Sharing the field among bonds: the XYZ model in a field on a triangle with three tails

Each site has a spin ½ with Pauli matrices X, Y, Z, and a string is a product of these. Enclose the lowest eigenvalue E₀ of
  (a) H = −2X₁X₂ − Y₁Y₂ + Z₁Z₂ − 2X₁X₃ − Y₁Y₃ + Z₁Z₃ − 3X₁X₄ + Z₁Z₄ − 2X₂X₃ − Y₂Y₃ + Z₂Z₃ − 3X₂X₅ + Z₂Z₅ − 3X₃X₆ + Z₃Z₆ − 4Z₁ − 4Z₂ − 4Z₃ − 8Z₄ − 8Z₅ − 8Z₆
  (b) H = −2X₁X₂ − 2X₁X₃ − 5X₁X₄ − Y₁Y₄ − Z₁Z₄ − 2X₂X₃ − 5X₂X₅ − Y₂Y₅ − Z₂Z₅ − 5X₃X₆ − Y₃Y₆ − Z₃Z₆ − 3Z₁ − 3Z₂ − 3Z₃ − 6Z₄ − 6Z₅ − 6Z₆
  (c) H = −2X₁X₂ − 2Y₁Y₂ + Z₁Z₂ − 2X₁X₃ − 2Y₁Y₃ + Z₁Z₃ − 3X₁X₄ + Z₁Z₄ − 3X₂X₃ − 2Y₂Y₃ − 5X₂X₅ + Y₂Y₅ − 5X₃X₆ + Y₃Y₆ − 8Z₁ − 6Z₂ − 6Z₃ − 6Z₄ − 8Z₅ − 8Z₆

Bounds are rounded outwards (lower ones down, upper ones up). Percentages come from the rounded numbers as printed.

(a) Giving each term its own lowest eigenvalue, E₀ ≥ −60. On one bond, ZZ = q = ±1 is conserved, so YY = −qXX and the second Z is q times the first. That leaves two anticommuting strings, so xXX + yYY + zZZ with fields −b and −b′ has the lowest level qz − √((x − qy)² + (b + qb′)²), listed below for q = 1 and then −1. Each site's field may be divided among its bonds so as to raise the total. Split H into the left sides of
  −2X₁X₂ − Y₁Y₂ + Z₁Z₂ − (3/2)Z₁ − (3/2)Z₂ ≥ min(1 − √(1² + 3²), −1 − √(3² + 0²)) = −4
  −2X₁X₃ − Y₁Y₃ + Z₁Z₃ − (3/2)Z₁ − (3/2)Z₃ ≥ −4
  −3X₁X₄ + Z₁Z₄ − Z₁ − 8Z₄ ≥ min(1 − √(3² + 9²), −1 − √(3² + 7²)) = −1 − √58
  −2X₂X₃ − Y₂Y₃ + Z₂Z₃ − (3/2)Z₂ − (3/2)Z₃ ≥ −4
  −3X₂X₅ + Z₂Z₅ − Z₂ − 8Z₅ ≥ −1 − √58
  −3X₃X₆ + Z₃Z₆ − Z₃ − 8Z₆ ≥ −1 − √58
So E₀ ≥ −15 − 3√58 ≥ −37.8474.

For an upper bound, take these blocks side by side (unnormalized, with Z = 1 on ↑):
  7|↑↑⟩ + |↑↓⟩ + 4|↓↑⟩ + |↓↓⟩ on sites 1 and 4, with ⟨X₁⟩ = 58/67, ⟨Y₁⟩ = 0, ⟨Z₁⟩ = ⟨Z₁Z₄⟩ = 33/67, ⟨Z₄⟩ = 63/67, ⟨X₁X₄⟩ = 22/67
  7|↑↑⟩ + |↑↓⟩ + 4|↓↑⟩ + |↓↓⟩ on sites 2 and 5, with ⟨X₂⟩ = 58/67, ⟨Y₂⟩ = 0, ⟨Z₂⟩ = ⟨Z₂Z₅⟩ = 33/67, ⟨Z₅⟩ = 63/67, ⟨X₂X₅⟩ = 22/67
  7|↑↑⟩ + |↑↓⟩ + 4|↓↑⟩ + |↓↓⟩ on sites 3 and 6, with ⟨X₃⟩ = 58/67, ⟨Y₃⟩ = 0, ⟨Z₃⟩ = ⟨Z₃Z₆⟩ = 33/67, ⟨Z₆⟩ = 63/67, ⟨X₃X₆⟩ = 22/67
A term's mean is the product of its parts' means in the blocks. This gives ⟨H⟩ = −2·(58/67)·(58/67) + (33/67)·(33/67) − 2·(58/67)·(58/67) + (33/67)·(33/67) − 3·(22/67) + 33/67 − 2·(58/67)·(58/67) + (33/67)·(33/67) − 3·(22/67) + 33/67 − 3·(22/67) + 33/67 − 4·(33/67) − 4·(33/67) − 4·(33/67) − 8·(63/67) − 8·(63/67) − 8·(63/67) ≤ −33.7237.

Hence −37.8474 ≤ E₀ ≤ −33.7237, a gap of 12% of the trial energy's depth below the spectrum's mean (at 0). Numerically (uncertified) E₀ ≈ −35.4119, so the lower bound has 59% of the slack.

(b) Term by term, E₀ ≥ −54. Split H into the left sides of
  −2X₁X₂ − (3/2)Z₁ − (3/2)Z₂ ≥ min(−√(2² + 3²), −√(2² + 0²)) = −√13
  −2X₁X₃ − (3/2)Z₁ − (3/2)Z₃ ≥ −√13
  −5X₁X₄ − Y₁Y₄ − Z₁Z₄ − 6Z₄ ≥ min(−1 − √(4² + 6²), 1 − √(6² + 6²)) = −1 − 2√13
  −2X₂X₃ − (3/2)Z₂ − (3/2)Z₃ ≥ −√13
  −5X₂X₅ − Y₂Y₅ − Z₂Z₅ − 6Z₅ ≥ −1 − 2√13
  −5X₃X₆ − Y₃Y₆ − Z₃Z₆ − 6Z₆ ≥ −1 − 2√13
So E₀ ≥ −3 − 9√13 ≥ −35.4500.

For an upper bound, take these blocks side by side:
  5|↑↑⟩ + |↑↓⟩ + 2|↓↑⟩ + |↓↓⟩ on sites 1 and 4, with ⟨X₁⟩ = 22/31, ⟨Z₁⟩ = ⟨Z₁Z₄⟩ = 21/31, ⟨Z₄⟩ = 27/31, ⟨X₁X₄⟩ = 14/31, ⟨Y₁Y₄⟩ = −6/31
  5|↑↑⟩ + |↑↓⟩ + 2|↓↑⟩ + |↓↓⟩ on sites 2 and 5, with ⟨X₂⟩ = 22/31, ⟨Z₂⟩ = ⟨Z₂Z₅⟩ = 21/31, ⟨Z₅⟩ = 27/31, ⟨X₂X₅⟩ = 14/31, ⟨Y₂Y₅⟩ = −6/31
  5|↑↑⟩ + |↑↓⟩ + 2|↓↑⟩ + |↓↓⟩ on sites 3 and 6, with ⟨X₃⟩ = 22/31, ⟨Z₃⟩ = ⟨Z₃Z₆⟩ = 21/31, ⟨Z₆⟩ = 27/31, ⟨X₃X₆⟩ = 14/31, ⟨Y₃Y₆⟩ = −6/31
This gives ⟨H⟩ = −2·(22/31)·(22/31) − 2·(22/31)·(22/31) − 5·(14/31) + 6/31 − 21/31 − 2·(22/31)·(22/31) − 5·(14/31) + 6/31 − 21/31 − 5·(14/31) + 6/31 − 21/31 − 3·(21/31) − 3·(21/31) − 3·(21/31) − 6·(27/31) − 6·(27/31) − 6·(27/31) ≤ −33.0218.

Hence −35.4500 ≤ E₀ ≤ −33.0218, a gap of 7.4% of the trial energy's depth below the spectrum's mean (at 0). Numerically E₀ ≈ −33.8840, so the lower bound has 64% of the slack.

(c) Term by term, E₀ ≥ −73. Split H into the left sides of
  −2X₁X₂ − 2Y₁Y₂ + Z₁Z₂ − 3Z₁ − 3Z₂ ≥ min(1 − √(0² + 6²), −1 − √(4² + 0²)) = −5
  −2X₁X₃ − 2Y₁Y₃ + Z₁Z₃ − (7/2)Z₁ − 3Z₃ ≥ min(1 − √(0² + (13/2)²), −1 − √(4² + (1/2)²)) = −11/2
  −3X₁X₄ + Z₁Z₄ − (3/2)Z₁ − 6Z₄ ≥ min(1 − √(3² + (15/2)²), −1 − √(3² + (9/2)²)) = 1 − 3√29/2
  −3X₂X₃ − 2Y₂Y₃ − (5/2)Z₂ − (5/2)Z₃ ≥ min(−√(1² + 5²), −√(5² + 0²)) = −√26
  −5X₂X₅ + Y₂Y₅ − (1/2)Z₂ − 8Z₅ ≥ min(−√(6² + (17/2)²), −√(4² + (15/2)²)) = −√433/2
  −5X₃X₆ + Y₃Y₆ − (1/2)Z₃ − 8Z₆ ≥ −√433/2
So E₀ ≥ −19/2 − √26 − 3√29/2 − √433 ≥ −43.4855.

For an upper bound, take these blocks side by side:
  7|↑↑⟩ + |↓↓⟩ on sites 1 and 4, with ⟨X₁⟩ = ⟨Y₁⟩ = 0, ⟨Z₁⟩ = ⟨Z₄⟩ = 24/25, ⟨X₁X₄⟩ = 7/25, ⟨Z₁Z₄⟩ = 1
  4|↑↑⟩ + |↓↓⟩ on sites 2 and 5, with ⟨X₂⟩ = ⟨Y₂⟩ = 0, ⟨Z₂⟩ = ⟨Z₅⟩ = 15/17, ⟨X₂X₅⟩ = 8/17, ⟨Y₂Y₅⟩ = −8/17
  4|↑↑⟩ + |↓↓⟩ on sites 3 and 6, with ⟨X₃⟩ = ⟨Y₃⟩ = 0, ⟨Z₃⟩ = ⟨Z₆⟩ = 15/17, ⟨X₃X₆⟩ = 8/17, ⟨Y₃Y₆⟩ = −8/17
This gives ⟨H⟩ = (24/25)·(15/17) + (24/25)·(15/17) − 3·(7/25) + 1 − 5·(8/17) − 8/17 − 5·(8/17) − 8/17 − 8·(24/25) − 6·(15/17) − 6·(15/17) − 6·(24/25) − 8·(15/17) − 8·(15/17) ≤ −41.9388.

Hence −43.4855 ≤ E₀ ≤ −41.9388, a gap of 3.7% of the trial energy's depth below the spectrum's mean (at 0). Numerically E₀ ≈ −42.2978, so the lower bound has 77% of the slack.